The magnetization curve of the spin-(½, 1, ½) Heisenberg period-three chain

Each cell n ∈ ℤ has spins aₙ, bₙ and cₙ of lengths ½, 1 and ½ (ħ = 1), and

H = H₀ − h Sᶻ_total, with H₀ = Σₙ [aₙ·bₙ + 2 bₙ·cₙ + 0.5 cₙ·aₙ₊₁].

Bound M, the ground state's Sᶻ per cell, for h ≥ 0.

Bounds on energies, M and h are rounded outwards (lower ones down, upper ones up). Widths come from the printed bounds.

Let e(h) be the ground-state energy per cell. At h = 3.3, the translates of

K = a₂·b₂ + 0.7 b₁·c₁ + 1.3 b₂·c₂ + 0.5 c₁·a₂ − 3.3 aᶻ₂ − 0.9 bᶻ₁ − 2.4 bᶻ₂ − 1.3 cᶻ₁ − 2 cᶻ₂

add up to H. The lowest sectors of K begin at −4.260 for total Sᶻ = ½ (18 states), −5.1107 for 3/2 (12), −5.090 for 5/2 (5) and −4.975 for 7/2 (1). So e(3.3) ≥ −5.1107.

Below, L ≤ e comes in the same way from clusters of up to eight spins, with the best added operator that cancels between translates. These are separate certificates, which are not printed, and L(3.3) = −5.10721 improves on the bound from K. A matrix-product state with ⟨H₀⟩ ≤ ε and magnetization m (both rounded safely) gives e ≤ U = ε − hm, rounded up. Reversing all spins shows that M ≥ 0 for h > 0. A ground state at h is a trial state at h′, so (h′ − h)M ≤ U(h) − L(h′), and the best h′ on each side gives the last column. A cluster certificate proves M = 2 for h > 3.518.

h | ε | m | U | L | proved M
0 | −3.0136 | 0 | −3.0136 | −3.01378 | within ±0.00022
0.3 | −3.0136 | 0 | −3.0136 | −3.01379 | 0 to 0.00032
0.6 | −3.0136 | 0 | −3.0136 | −3.01379 | 0 to 0.00064
0.9 | −3.0136 | 0 | −3.0136 | −3.01379 | 0 to 0.16
1.2 | −2.4611 | 0.493 | −3.0527 | −3.0596 | 0.12 to 0.85
1.5 | −1.8071 | 1 | −3.3071 | −3.30721 | 0.82 to 1.01
1.8 | −1.8071 | 1 | −3.6071 | −3.6072 | 0.99963 to 1.00008
2.1 | −1.8071 | 1 | −3.9071 | −3.9072 | 0.99981 to 1.00010
2.4 | −1.8071 | 1 | −4.2071 | −4.2072 | 0.99987 to 1.00013
2.7 | −1.8071 | 1 | −4.5071 | −4.5072 | 0.99990 to 1.00019
3 | −1.8071 | 1 | −4.8071 | −4.8072 | 0.99992 to 1.00037
3.3 | −1.8071 | 1 | −5.1071 | −5.10721 | 0.99 to 1.56
3.6 | 1.625 | 2 | −5.575 | −5.575 | 2

The trial energy −3.0136 exceeds L(0.9) by at most 0.00019, so M ≤ 0.00019/(0.9 − h) below 0.9. For 0 < h ≤ 0.675, this keeps M within 0 to 0.00085. The trial state at h = 0 has, averaged over n, ⟨aₙ·bₙ⟩ = −0.994, ⟨bₙ·cₙ⟩ = −0.996 and ⟨cₙ·aₙ₊₁⟩ = −0.056.

The trial energy −1.8071 − h exceeds L(1.5) by at most 0.00011 and L(3.3) by at most 0.00011, so 1 − 0.00011/(h − 1.5) ≤ M ≤ 1 + 0.00011/(3.3 − h) in between. For 1.95 ≤ h ≤ 2.85, this keeps M within 0.99975 to 1.00025, where 1 is 1/2 of saturation. The trial state at h = 1.5 has, averaged over n, ⟨aᶻₙ⟩ = 0.462, ⟨bᶻₙ⟩ = 0.612, ⟨cᶻₙ⟩ = −0.074, ⟨aₙ·bₙ⟩ = 0.111, ⟨bₙ·cₙ⟩ = −0.935 and ⟨cₙ·aₙ₊₁⟩ = −0.097.

At h = 2.4, the rows 1.5 and 3.3 give (−3.30721 + 4.2071)/0.9 ≤ M ≤ (−4.2071 + 5.10721)/0.9. That interval depends on the cluster (a run of sites in the order a₁, b₁, c₁, a₂, …) as follows.

best of up to three clusters of each length, by the sum of both L | L(1.5) | L(3.3) | M(2.4) | width, as a part of saturation | time
a₁…a₂ | −3.3151 | −5.178 | 0.991 to 1.079 | 4.4% | 0.09 s
c₁…a₃ | −3.3129 | −5.119 | 0.993 to 1.014 | 1.1% | 0.1 s
a₁…c₂ | −3.3092 | −5.1092 | 0.9976 to 1.0024 | 0.24% | 0.3 s
c₁…c₃ | −3.30748 | −5.1073 | 0.99957 to 1.00023 | 0.033% | 0.6 s
first table (up to 8 spins) | −3.30721 | −5.10721 | 0.99987 to 1.00013 | 0.013% | 6 s

The rounded table can't prove an exactly flat plateau, but it limits how wide one can be. A state of magnetization M has ⟨H₀⟩ ≥ L + hM for every row of the first table. To be a ground state it must lie at or below every trial energy, which is possible only between the fields listed here for chosen values of M.

M | ⟨H₀⟩ ≥ | lowest h | highest h
0 | −3.01378 | 0 | (−2.4611 + 3.01378)/0.493 ≤ 1.13
1 | −1.8072 | (−1.8072 + 2.4611)/(1 − 0.493) ≥ 1.28 | (1.625 + 1.8072)/(2 − 1) ≤ 3.44